Which excitation classes a density-matrix bound needs: glyoxylic acid (C₂H₂O₃), (8e, 8o)

The model geometry is planar Cs, with these bond lengths in Å: C1–O1 1.32; C1–O2 1.20; C1–C2 1.53; C2–O3 1.19; O1–H1 0.97; C2–H2 1.10. Angles: O1–C1–C2 113°, O2–C1–C2 123°, O3–C2–C1 125°, H2–C2–C1 112°, H1–O1–C1 112°. Dihedrals: O1–C1–C2–O3 0°, H1–O1–C1–C2 180°. H is the Coulomb Hamiltonian of 8 electrons in the 8 natural orbitals of a ¹A′ CASSCF/cc-pVDZ solution, with 15 inner orbitals (14 a′, 1 a″) kept full. This finite model is defined by its integrals in double precision, and its lower bounds say nothing about the continuum.

Orbitals (Cs labels; main atomic weights):
1 (a′): σ(O1–H1, C2–H2); H2 1s 28%, C2 2p 24%, O1 2p 21%
2 (a′): σ(O1–H1, C2–H2); O1 2p 42%, H1 1s 20%, H2 1s 16%
3 (a″): π(C1–O2); O2 2p 60%, C1 2p 27%
4 (a″): π(C2–O3); O3 2p 58%, C2 2p 34%
5 (a″): π*(C2–O3); C2 2p 43%, O3 2p 33%
6 (a″): π*(C–O, C–C); C1 2p 48%, O2 2p 20%
7 (a′): σ*(O1–H1); H1 1s 61%, O1 2p 22%
8 (a′): σ*(C2–H2); H2 1s 52%, C2 2p 22%

The determinant Φ with occupations |22220000⟩ lies at −301.5048 hartree. E is H's lowest singlet eigenvalue, in millihartree (mEh) from there, and −E will be called the correlation energy. If operators are sorted by whether each index is filled or empty in Φ, which classes tighten the lower bound?

Energy bounds are rounded outwards (lower ones down, upper ones up). The gaps and percentages that follow come from the printed numbers.

⟨H⟩ is linear in the one- and two-electron density matrices (the moments), so its minimum under conditions that every state obeys is a lower bound, here certified in interval arithmetic. The minimizing moments are called the optimum. With annihilators a, occupations n = a†a and their total N, ⟨B†B⟩ ≥ 0 for any linear combination B of monomials aa (D), a†a† (Q) or a†a (G). For aaa (T1) or a†aa (T2), the three-electron terms cancel in ⟨B†B + BB†⟩ ≥ 0. The moments are spin-invariant, and obey the sum rules ⟨X(N − 8)⟩ = ⟨XS_z⟩ = 0 for X = 1 or a†a.

Full CI (900 ¹A′ functions) gives a state Ψ with the leading weights |22220000⟩ 0.912, |22202000⟩ 0.029, |22020200⟩ 0.010, |22021100⟩ 0.0090, |22111100⟩ 0.0068, |22201100⟩ 0.0059 and occupations 1.982, 1.980, 1.942, 1.915, 0.093, 0.051, 0.019, 0.018. Ψ proves E ≤ −106.9691 and is numerically exact, so a lower bound's gap to that is its own slack. DQG gives E ≥ −109.91 in 0.3 s, a gap of 2.9409 mEh, or 2.7% of the correlation energy.

Write o for an annihilator on the filled orbitals 1, 2, 3 and 4, and v for one on the empty 5, 6, 7 and 8. The column Φ has ⟨B†B⟩, or ⟨B†B + BB†⟩, in Φ for a monomial B on distinct spin orbitals. Moments are uncertified. Barring one class of monomials from the B of DQG gives:
class | monomials | Φ | E ≥ without it | factor on the gap
oo (D) | C(8,2) = 28 | 1 | −111.32 | ×1.48
ov (D) | 8×8 = 64 | 0 | −110.96 | ×1.36
vv (D) | C(8,2) = 28 | 0 | −111.46 | ×1.53
o†o† (Q) | C(8,2) = 28 | 0 | −111.22 | ×1.45
o†v† (Q) | 8×8 = 64 | 0 | −110.33 | ×1.14
v†v† (Q) | C(8,2) = 28 | 1 | −111.16 | ×1.43
o†o (G) | 8×8 = 64 | 0 | −175.5 | ×23.3
o†v (G) | 8×8 = 64 | 0 | −179.3 | ×24.6
v†o (G) | 8×8 = 64 | 1 | −176.3 | ×23.6
v†v (G) | 8×8 = 64 | 0 | −180.7 | ×25.1

Without vv, the optimum violates D, for example on orbitals 4 [π(C2–O3)], 5 [π*(C2–O3)] and 8 [σ*(C2–H2)]. Take B₁ = a₄↓a₄↑, B₂ = a₅↓a₅↑ and B₃ = a₈↓a₈↑.
rounded mean of | Ψ | optimum
B₁†B₁ = n₄↑n₄↓ | 0.952 | 0.952
B₂†B₂ = n₅↑n₅↓ | 0.035 | 0.035
B₃†B₃ = n₈↑n₈↓ | 0.008 | 0.009
B₁†B₂ = a†₄↑a†₄↓a₅↓a₅↑ | −0.169 | −0.177
B₁†B₃ = a†₄↑a†₄↓a₈↓a₈↑ | −0.002 | −0.012
B₂†B₃ = a†₅↑a†₅↓a₈↓a₈↑ | 0.001 | −0.016
For B = B₁ + 4B₂ + 3B₃, the last column gives ⟨B†B⟩ = 0.952 + 16×0.035 + 9×0.009 − 8×0.177 − 6×0.012 − 24×0.016 = −0.279, against 0.244 in Ψ.

Without o†o†, the optimum violates Q, for example on orbitals 1 [σ(O1–H1, C2–H2)], 4 [π(C2–O3)] and 5 [π*(C2–O3)]. Take B₁ = a†₅↑a†₅↓, B₂ = a†₄↑a†₄↓ and B₃ = a†₁↑a†₁↓.
rounded mean of | Ψ | optimum
B₁†B₁ = (1−n₅↑)(1−n₅↓) = 1 − n₅↑ − n₅↓ + n₅↑n₅↓ | 0.9416 | 0.9391
B₂†B₂ = (1−n₄↑)(1−n₄↓) = 1 − n₄↑ − n₄↓ + n₄↑n₄↓ | 0.0378 | 0.0372
B₃†B₃ = (1−n₁↑)(1−n₁↓) = 1 − n₁↑ − n₁↓ + n₁↑n₁↓ | 0.0047 | 0.0070
B₁†B₂ = a₅↓a₅↑a†₄↑a†₄↓ = a†₄↑a†₄↓a₅↓a₅↑ | −0.1685 | −0.1797
B₁†B₃ = a₅↓a₅↑a†₁↑a†₁↓ = a†₁↑a†₁↓a₅↓a₅↑ | −0.0069 | −0.0251
B₂†B₃ = a₄↓a₄↑a†₁↑a†₁↓ = a†₁↑a†₁↓a₄↓a₄↑ | 0.0019 | −0.0026
For B = B₁ + 4B₂ + 3B₃, the last column gives ⟨B†B⟩ = 0.9391 + 16×0.0372 + 9×0.0070 − 8×0.1797 − 6×0.0251 − 24×0.0026 = −0.0533, against 0.2449 in Ψ.

Without v†v, the optimum violates G, for example on orbitals 1 [σ(O1–H1, C2–H2)], 7 [σ*(O1–H1)] and 8 [σ*(C2–H2)]. Take B₁ = a†₁↑a₇↓ and B₂ = a†₈↑a₇↓.
rounded mean of | Ψ | optimum
B₁†B₁ = (1−n₁↑)n₇↓ = n₇↓ − n₁↑n₇↓ | 0.003 | 0.026
B₂†B₂ = n₇↓(1−n₈↑) = n₇↓ − n₇↓n₈↑ | 0.009 | −0.012
B₁†B₂ = −n₇↓a†₈↑a₁↑ | 0.000 | −0.070
The last column's −0.012 for B₂ is already impossible, and the cross term makes it worse. For B = B₁ + B₂, ⟨B†B⟩ = 0.026 − 0.012 − 2×0.070 = −0.126, against 0.012 in Ψ.

Now add one three-index class to DQG. An eigenvalue is the least value of a condition's mean square over B with coefficients of norm 1, here at the DQG optimum (– if above −10⁻⁵).
class | monomials | Φ | eigenvalue | E ≥ | gap closed
ooo (T1) | C(8,3) = 56 | 1 | – | −109.91 | 0%
oov (T1) | C(8,2)×8 = 224 | 0 | −0.0043 | −108.510 | 48%
ovv (T1) | 8×C(8,2) = 224 | 0 | −0.0034 | −108.900 | 34%
vvv (T1) | C(8,3) = 56 | 1 | – | −109.91 | 0%
o†oo (T2) | 8×C(8,2) = 224 | 0 | −0.0040 | −109.90 | 0.3%
o†ov (T2) | 8×8×8 = 512 | 0 | −0.0037 | −108.518 | 47%
o†vv (T2) | 8×C(8,2) = 224 | 1 | – | −109.91 | 0%
v†oo (T2) | 8×C(8,2) = 224 | 1 | – | −109.91 | 0%
v†ov (T2) | 8×8×8 = 512 | 0 | −0.0038 | −108.842 | 36%
v†vv (T2) | 8×C(8,2) = 224 | 0 | −0.0040 | −109.86 | 1.7%

Within oov, the DQG optimum violates T1, for example on orbitals 1, 2 [σ(O1–H1, C2–H2)], 3 [π(C1–O2)], 4 [π(C2–O3)] and 7 [σ*(O1–H1)]. Take B₁ = a₇↑a₄↑a₁↑ and B₂ = a₇↑a₃↑a₂↑ (braces are anticommutators).
rounded mean of | Ψ | DQG
{B₁†, B₁} = n₁↑n₄↑n₇↑ + (1−n₁↑)(1−n₄↑)(1−n₇↑) = 1 − n₁↑ − n₄↑ − n₇↑ + n₁↑n₄↑ + n₁↑n₇↑ + n₄↑n₇↑ | 0.0063 | 0.0022
{B₂†, B₂} = n₂↑n₃↑n₇↑ + (1−n₂↑)(1−n₃↑)(1−n₇↑) | 0.0032 | 0.0004
{B₁†, B₂} = [n₇↑ + (1−n₇↑)]a†₁↑a†₄↑a₃↑a₂↑ = a†₁↑a†₄↑a₃↑a₂↑ | 0.0000 | 0.0032
In the last column the cross term's size exceeds the Cauchy–Schwarz limit √(0.0022×0.0004) = 0.0009. For B = B₁ − B₂, ⟨B†B + BB†⟩ = 0.0022 + 0.0004 − 2×0.0032 = −0.0038, against 0.0095 in Ψ. Alone, this 2×2 block gains next to nothing.

Two classes in the same B also bring their cross terms. The best six of the 21 pairs within T1 or T2:
pair | their separate shares | E ≥ | gap closed
o†ov with v†ov | 47% and 36% | −107.833 | 71%
oov with ovv | 48% and 34% | −107.916 | 68%
o†vv with v†ov | 0% and 36% | −107.950 | 67%
o†oo with v†ov | 0.3% and 36% | −108.010 | 65%
ooo with ovv | 0% and 34% | −108.023 | 64%
oov with vvv | 48% and 0% | −108.026 | 64%

Across o†ov and v†ov, the DQG optimum violates T2, for example on orbitals 1, 2 [σ(O1–H1, C2–H2)], 3 [π(C1–O2)], 4 [π(C2–O3)], 7 [σ*(O1–H1)] and 8 [σ*(C2–H2)]. Take B₁ = a†₃↓a₇↑a₄↑, B₂ = a†₈↓a₇↑a₁↑ and B₃ = a†₈↓a₇↑a₂↑.
rounded mean of | Ψ | DQG
{B₁†, B₁} = (1−n₃↓)n₄↑n₇↑ + n₃↓(1−n₄↑)(1−n₇↑) = n₃↓ − n₃↓n₄↑ − n₃↓n₇↑ + n₄↑n₇↑ | 0.03725 | 0.03934
{B₂†, B₂} = n₁↑n₇↑(1−n₈↓) + (1−n₁↑)(1−n₇↑)n₈↓ | 0.01172 | 0.00642
{B₃†, B₃} = n₂↑n₇↑(1−n₈↓) + (1−n₂↑)(1−n₇↑)n₈↓ | 0.00626 | 0.00380
{B₁†, B₂} = −[n₇↑ + (1−n₇↑)]a†₄↑a†₈↓a₃↓a₁↑ = −a†₄↑a†₈↓a₃↓a₁↑ | 0.00006 | 0.00232
{B₁†, B₃} = −[n₇↑ + (1−n₇↑)]a†₄↑a†₈↓a₃↓a₂↑ = −a†₄↑a†₈↓a₃↓a₂↑ | 0.00004 | −0.00279
{B₂†, B₃} = [n₇↑(1−n₈↓) − (1−n₇↑)n₈↓]a†₁↑a₂↑ = (n₇↑ − n₈↓)a†₁↑a₂↑ | 0.00855 | 0.00497
For B = B₁ − 5B₂ + 6B₃, the last column gives ⟨B†B + BB†⟩ = 0.03934 + 25×0.00642 + 36×0.00380 − 10×0.00232 − 12×0.00279 − 60×0.00497 = −0.01824, against 0.04249 in Ψ. Alone, this 3×3 block gains next to nothing.

Across oov and ovv, the DQG optimum violates T1, for example on orbitals 2 [σ(O1–H1, C2–H2)], 3 [π(C1–O2)], 4 [π(C2–O3)], 5 [π*(C2–O3)], 6 [π*(C–O, C–C)] and 8 [σ*(C2–H2)]. Take B₁ = a₈↑a₆↑a₄↓, B₂ = a₈↑a₅↑a₃↓, B₃ = a₆↑a₄↓a₂↑ and B₄ = a₈↑a₅↑a₄↓, with {B₂†, B₃} = 0.
rounded mean of | Ψ | DQG
{B₁†, B₁} = n₄↓n₆↑n₈↑ + (1−n₄↓)(1−n₆↑)(1−n₈↑) = 1 − n₄↓ − n₆↑ − n₈↑ + n₄↓n₆↑ + n₄↓n₈↑ + n₆↑n₈↑ | 0.0349 | 0.0371
{B₂†, B₂} = n₃↓n₅↑n₈↑ + (1−n₃↓)(1−n₅↑)(1−n₈↑) | 0.0180 | 0.0175
{B₃†, B₃} = n₂↑n₄↓n₆↑ + (1−n₂↑)(1−n₄↓)(1−n₆↑) | 0.0182 | 0.0149
{B₄†, B₄} = n₄↓n₅↑n₈↑ + (1−n₄↓)(1−n₅↑)(1−n₈↑) | 0.0064 | 0.0057
{B₁†, B₂} = [n₈↑ + (1−n₈↑)]a†₄↓a†₆↑a₅↑a₃↓ = a†₄↓a†₆↑a₅↑a₃↓ | 0.0097 | 0.0117
{B₁†, B₃} = [n₄↓n₆↑ − (1−n₄↓)(1−n₆↑)]a†₈↑a₂↑ = −(1 − n₄↓ − n₆↑)a†₈↑a₂↑ | 0.0002 | −0.0022
{B₁†, B₄} = [n₄↓n₈↑ − (1−n₄↓)(1−n₈↑)]a†₆↑a₅↑ = −(1 − n₄↓ − n₈↑)a†₆↑a₅↑ | 0.0111 | 0.0106
{B₂†, B₄} = [n₅↑n₈↑ − (1−n₅↑)(1−n₈↑)]a†₃↓a₄↓ = −(1 − n₅↑ − n₈↑)a†₃↓a₄↓ | −0.0034 | −0.0031
{B₃†, B₄} = −[n₄↓ + (1−n₄↓)]a†₂↑a†₆↑a₈↑a₅↑ = −a†₂↑a†₆↑a₈↑a₅↑ | −0.0001 | 0.0027
For B = 2B₁ − 2B₂ + B₃ − 4B₄, the last column gives ⟨B†B + BB†⟩ = 4×0.0371 + 4×0.0175 + 0.0149 + 16×0.0057 − 8×0.0117 − 4×0.0022 − 16×0.0106 − 16×0.0031 − 8×0.0027 = −0.0187, against 0.0242 in Ψ. Alone, this 4×4 block gains next to nothing.

From the best pair, classes are added according to the eigenvalue that they expose at the last optimum.
added | eigenvalue | spin-adapted operators | E ≥ | gap over −E | DQG gap closed | seconds
o†ov, v†ov | −0.0050 | 384 | −107.833 | 0.81% | 71% | 1.2
v†oo | −0.0048 | 472 | −107.472 | 0.47% | 83% | 1.6
v†vv | −0.00079 | 560 | −107.0957 | 0.12% | 96% | 2.5
o†vv | −0.00007 | 648 | −107.0565 | 0.082% | 97% | 2.9
o†oo | −0.00007 | 736 | −106.9918 | 0.021% | 99.2% | 4.2
ooo, oov, ovv, vvv | not calculated | 960 | −106.9918 | 0.021% | 99.2% | 5.2

With 40% of the operators, o†ov and v†ov bring 71% of what all of T1 and T2 bring.